Thermal correlation of the spin-½ XY ferromagnet in a field on the quartz net with two types of bond at T = 6

The infinite quartz net has sites A, B and C in each cell (x,y,z). With a bare letter meaning cell 0, the bonds of type 1 are the translates of A–B, A–B(−1,0,0), A–C(−1,0,−1) and A–C(0,−1,−1); those of type 2 are the translates of B–C and B–C(0,−1,0). Each site has Pauli matrices X, Y, Z, and H is the sum of −XᵢXⱼ − YᵢYⱼ over bonds of type 1, −(1/4) XᵢXⱼ − (1/4) YᵢYⱼ over bonds of type 2 and −3 Zᵢ over sites. Bound ⟨X₁X₂⟩, where spin 1 is on A and spin 2 is on B, in any equilibrium state at temperature T = 6 that has all of H's symmetries.

Bounds are rounded outwards (lower ones down, upper ones up), unless marked "about". Gaps come from the printed numbers.

In equilibrium no local operator a can lower the free energy, which gives the energy–entropy balance ⟨a†[H,a]⟩/T ≥ ⟨a†a⟩ ln(⟨a†a⟩/⟨aa†⟩). The right side is convex, and so at least its tangent (1 + t)⟨a†a⟩ − c⟨aa†⟩ whenever c ≥ eᵗ.

Number the nearby sites 3 = B(−1,0,0), 4 = C(−1,0,−1), 5 = C(0,−1,−1), 6 = A(1,0,0), 7 = C, 8 = C(0,−1,0). Then [H, X₁] = 2iZ₁Y₂ + 2iZ₁Y₃ + 2iZ₁Y₄ + 2iZ₁Y₅ − 6iY₁ and [H, Z₁] = 2iY₁X₂ − 2iX₁Y₂ + 2iY₁X₃ − 2iX₁Y₃ + 2iY₁X₄ − 2iX₁Y₄ + 2iY₁X₅ − 2iX₁Y₅, and so on. Symmetry, with complex conjugation, reduces the averages needed below to m₁ = ⟨X₁X₂⟩, m₂ = ⟨Z₁Z₂⟩, m₃ = ⟨X₂X₇⟩, m₄ = ⟨X₁X₆⟩, m₅ = ⟨X₁X₇⟩, m₆ = ⟨X₁X₈⟩, m₇ = ⟨X₂X₃⟩, m₈ = ⟨X₂X₄⟩ and m₉ = ⟨X₂X₅⟩. Each inequality is scaled to whole numbers.

For a lower bound:
a = Z₁ has ⟨a†a⟩ = 1, ⟨aa†⟩ = 1 and ⟨a†[H,a]⟩ = 16m₁, and with t = 0, c = 1 gives m₁ ≥ 0.
So m₁ ≥ 0.

For an upper bound:
a = X₁X₂ + Y₁Y₂ + Z₁Z₂ has ⟨a†a⟩ = 3 − 4m₁ − 2m₂, ⟨aa†⟩ = 3 − 4m₁ − 2m₂ and ⟨a†[H,a]⟩ = 32m₁ + 4m₃ − 8m₄ − 2m₅ − 2m₆ − 8m₇ − 8m₈ − 8m₉, and with t = 0, c = 1 gives 16m₁ + 2m₃ − 4m₄ − m₅ − m₆ − 4m₇ − 4m₈ − 4m₉ ≥ 0.
a = X₂ + X₁Z₂ + iY₁ + iZ₁Y₂ has ⟨a†a⟩ = 4 − 4m₂, ⟨aa†⟩ = 4 + 4m₂ and ⟨a†[H,a]⟩ = 4m₃, and with t = 1/8, c = 17/15 gives 1 + 271m₂ + 20m₃ ≥ 0.
a = Z₂ + iX₁Y₂ − iY₁X₂ − Z₁ has ⟨a†a⟩ = 4 + 8m₁ − 4m₂, ⟨aa†⟩ = 4 − 8m₁ − 4m₂ and ⟨a†[H,a]⟩ = 16 + 64m₁ − 16m₂ + 4m₃ + 8m₄ + 2m₅ + 2m₆ + 8m₇ + 8m₈ + 8m₉, and with t = 3/2, c = 9/2 gives 32 − 136m₁ − 32m₂ + 2m₃ + 4m₄ + m₅ + m₆ + 4m₇ + 4m₈ + 4m₉ ≥ 0.
Added with weights 17, 2, 17, these make 546 − 2040m₁ − 2m₂ + 108m₃ ≥ 0. As no m exceeds 1 in size, m₁ ≤ 82/255, about 0.322.

Imposing this for every a on k connected sites, at 12 equally spaced t up to ±1.375, with stationarity and positive density matrices on k + 1 sites, is a semidefinite program. Gaps are relative to the last interval's midpoint, 0.145.
k | shapes of k sites | unknown averages | m₁ ≥ | m₁ ≤ | gap | time
1 | 2 | 6 | −0.003 | 0.999 | 691% | 0.1 s
2 | 2 | 43 | 0.070 | 0.253 | 126% | 0.3 s
3 | 7 | 383 | 0.094 | 0.195 | 70% | 15 s

At k = 3, the range is [−0.634, 0.634] without the balance inequalities, [0.073, 0.369] with only the negative t, [0.076, 0.201] with only the positive t, and [0.090, 0.199] with four t up to ±1.125. Leaving out stationarity changes neither end by as much as 0.001. At other temperatures, with the t spaced to suit, it is [0.037, 0.045] at T = 24, [0.066, 0.094] at T = 12, [0.092, 0.319] at T = 3 and [0.049, 0.385] at T = 3/2.